14 free fermions in a polyomino of 16 squares

· · · · · A ·
· · · · · B ·
· · · · · C ·
· D E F G H I
J K L M N O ·
· · · · P · ·

A to P are unit squares. Spinless fermions fill the lowest 14 levels λₙ of the continuum −∇² in their union, which has hard walls. Bound each level and the total energy. Do these levels obey Pólya's conjecture?

Bounds are rounded outwards (lower ones down, upper ones up), and the levels' ratios to Pólya's bound are rounded down. Gaps and percentages come from the printed bounds.

With area 16, the Li–Yau bound on the sum is 2π×14²/16 ≥ 76.96. Cutting the region into rectangles, and freeing each side that isn't entirely wall, lowers every level. A rectangle's levels are π² times the sum of (half-waves/length)² along x and y:

piece | size | hard on | levels/π²
ABC | 1×3 | left, right, top | 1 + (1/6)² = 37/36; 1 + (1/2)² = 5/4; too high: 1 + (5/6)² = 61/36
DEFKLM | 3×2 | bottom, top | 0 + (1/2)² = 1/4; (1/3)² + (1/2)² = 13/36; (2/3)² + (1/2)² = 25/36; 0 + 1 = 1; (1/3)² + 1 = 10/9; 1 + (1/2)² = 5/4; too high: (2/3)² + 1 = 13/9
GN | 1×2 | top | 0 + (1/4)² = 1/16; 0 + (3/4)² = 9/16; 1 + (1/4)² = 17/16; too high: 0 + (5/4)² = 25/16
HO | 1×2 | bottom | 0 + (1/4)² = 1/16; 0 + (3/4)² = 9/16; 1 + (1/4)² = 17/16; too high: 0 + (5/4)² = 25/16
I | 1×1 | right, bottom, top | (1/2)² + 1 = 5/4; too high: (3/2)² + 1 = 13/4
J | 1×1 | left, bottom, top | (1/2)² + 1 = 5/4; too high: (3/2)² + 1 = 13/4
P | 1×1 | left, right, bottom | 1 + (1/2)² = 5/4; too high: 1 + (3/2)² = 13/4

Hard partitions raise every level:

piece | size | levels/π²
ABC | 1×3 | 1 + (1/3)² = 10/9; 1 + (2/3)² = 13/9; 1 + 1 = 2; too high: 1 + (4/3)² = 25/9
DEFGHKLMNO | 5×2 | (1/5)² + (1/2)² = 29/100; (2/5)² + (1/2)² = 41/100; (3/5)² + (1/2)² = 61/100; (4/5)² + (1/2)² = 89/100; (1/5)² + 1 = 26/25; (2/5)² + 1 = 29/25; 1 + (1/2)² = 5/4; (3/5)² + 1 = 34/25; (4/5)² + 1 = 41/25; (6/5)² + (1/2)² = 169/100; 1 + 1 = 2; too high: (7/5)² + (1/2)² = 221/100
I, J, P | 1×1 | 1 + 1 = 2; too high: 1 + 2² = 5

Crouzeix–Raviart levels μₙ on triangles of diameter at most h give 1/λₙ ≤ 1/μₙ + (0.1893h)² (Liu). This proves λ₁₇ ≥ 19.3, which lets the Lehmann–Goerisch method turn 16 piecewise polynomial Ritz functions into lower bounds. Level by level, there are four lower bounds and two upper ones:

n | ≥ cut | ≥ enclosing 7×6 box | ≥ Liu | ≥ Lehmann | ≤ Ritz | ≤ partitioned
1 | 0.61 | 0.47 | 2.65 | 2.67337 | 2.67339 | 2.87
2 | 0.61 | 1.07 | 3.68 | 3.71786 | 3.71788 | 4.05
3 | 2.46 | 1.29 | 5.42 | 5.48803 | 5.48806 | 6.03
4 | 3.56 | 1.90 | 7.22 | 7.34288 | 7.34293 | 8.79
5 | 5.55 | 2.08 | 8.83 | 8.95935 | 8.95941 | 10.27
6 | 5.55 | 2.66 | 9.87 | 9.99566 | 9.99573 | 10.97
7 | 6.85 | 2.90 | 10.60 | 10.71104 | 10.71110 | 11.45
8 | 9.86 | 3.27 | 11.11 | 11.25459 | 11.25466 | 12.34
9 | 10.14 | 3.49 | 11.46 | 11.62297 | 11.62304 | 13.43
10 | 10.48 | 4.28 | 12.74 | 12.91894 | 12.91903 | 14.26
11 | 10.48 | 4.31 | 13.48 | 13.67450 | 13.67461 | 16.19
12 | 10.96 | 4.58 | 13.96 | 14.16731 | 14.16742 | 16.68
13 | 12.33 | 5.19 | 14.93 | 15.17387 | 15.17404 | 19.74
14 | 12.33 | 5.30 | 16.12 | 16.39624 | 16.39651 | 19.74

Below, bracketing sums the cut and partitioned columns, and the finer Liu row and the last row sum theirs. The other rows are separate runs. Rows with a polynomial degree use Lehmann–Goerisch and Ritz, on meshes that are plain or graded towards the re-entrant corners. Liu's totals are compared with the last upper bound.

method | size | total ≥ | total ≤ | gap/upper | time
bracketing | 7 and 5 pieces | 101 | 167 | 40% | –
Liu, h = 0.50 | 358 edges | 121.0 | – | 16% | 40 ms
Liu, h = 0.13 | 6040 edges | 142.0 | – | 1.5% | 0.5 s
degree 2 | 103 functions | 107 | 152 | 30% | 10 ms
degree 3 | 250 functions | 141.7 | 144.9 | 2.2% | 20 ms
degree 3, graded | 862 functions | 143.49 | 144.35 | 0.60% | 50 ms
degree 5, graded | 4216 functions | 144.0966 | 144.0979 | 0.00090% | 0.2 s

Pólya's λₙ ≥ 4πn/16 holds for all 14: in order, the levels are at least 3.40, 2.36, 2.32, 2.33, 2.28, 2.12, 1.94, 1.79, 1.64, 1.64, 1.58, 1.50, 1.48, 1.49 times as high. Summed, it would give 82.46, or 57% of the last upper bound.